Particular solutions in a convex hexagon

The vertices are A(2, 0), B(5, 0), C(8, 2), D(7, 5), E(6, 5) and F(0, 1), anticlockwise. Enclose the lowest eigenvalues of the continuum −∇² with hard walls.

Bounds are rounded outwards (lower ones down, upper ones up), and the relative error ε is rounded up.

In polar coordinates about a corner, with θ = 0 on the next side and continuous across the polygon, write [ν] = J_ν(1.03r) sin νθ. If ν is a multiple of 180°/angle, this vanishes on both adjacent sides. The sum u of the terms below solves −∇²u = 1.03²u exactly, and is fitted to be small on the walls. Every fit starts from an accurate finite-element estimate of the level.

corner | angle | terms | r, θ at (5, 2) | value there
A | 153.43° | 0.19[1.173] − 0.52[2.346] − 0.92[3.519] − 1.68[4.693] | 3.606, 33.7° | −0.562
B | 146.31° | 1.98[1.230] + 0.15[2.461] + 0.58[3.691] − 1.27[4.921] | 2.000, 56.3° | 1.042
C | 105.26° | 1.83[1.710] − 2.75[3.420] | 3.000, 71.6° | 1.348
D | 108.43° | 0.02[1.660] − 1.23[3.320] | 3.606, 56.3° | 0.060
E | 146.31° | 0.19[1.230] − 2.23[2.461] − 2.65[3.691] | 3.162, 37.9° | −1.321
F | 60.26° | 1.5[2.987] | 5.099, 37.9° | 0.431

side | u at its midpoint, corner by corner | proved bound on its size along the side
AB | 0.5526 + 0.0014 − 0.8830 + 0.3277 = −0.0013 | 0.0066
BC | −0.7376 + 0.5002 + 0.3799 − 0.1398 = 0.0027 | 0.012
CD | −0.2212 − 0.0753 + 0.6103 − 0.3094 = 0.0044 | 0.019
DE | 0.509 − 0.236 − 0.200 − 0.047 = 0.026 | 0.027
EF | 0.287 + 0.050 + 0.182 − 0.518 = 0.001 | 0.025
FA | 0.1875 − 0.5327 + 0.2349 + 0.1063 = −0.0040 | 0.013

On the disc of radius 1.65 about (5, 2), the angular mean of u is 0.998 J₀(1.03r), whose square integrates to 0.998²π×1.65²(J₀² + J₁²), with J₀ = 0.398 and J₁ = 0.578 at the rim. So ‖u‖ ≥ 2.04. Then ε = (wall maximum)√area/‖u‖ ≤ 0.027√22.5/2.04 ≤ 0.063, and Moler–Payne puts a level between 1.03²/(1 ± ε), in [0.99, 1.14]. It is λ₁, since finite elements prove λ₂ ≥ 1.85. Longer sums, with the wavenumber refitted, give:

terms | relative error ε | lower | upper | time
24 | 0.0042 | 1.0570 | 1.0660 | 0.4 s
32 | 0.00033 | 1.06113 | 1.06184 | 0.5 s
40 | 1.9×10⁻⁵ | 1.061468 | 1.061509 | 0.6 s
48 | 4.9×10⁻⁶ | 1.061483 | 1.061494 | 0.7 s

With one corner left out and all 40 terms placed at the others, ε is 0.028 without B (ν = 1.230), 0.0098 without E (ν = 1.230), 0.0086 without A (ν = 1.173), 0.0040 without C (ν = 1.710), 0.0022 without D (ν = 1.660) and 2.2×10⁻⁵ without F (ν = 2.987).

Higher levels are enclosed in the same way, and numbered by finite-element bounds on their neighbours.

level | the one before ≤ | the next ≥ | ε, 48 terms | enclosure
2 | 1.07 | 2.88 | 1.3×10⁻⁵ | 1.866886 to 1.866936
3 | 1.87 | 3.41 | 3.1×10⁻⁵ | 2.91664 to 2.91683
4 | 2.92 | 4.13 | 1.9×10⁻⁵ | 3.46434 to 3.46448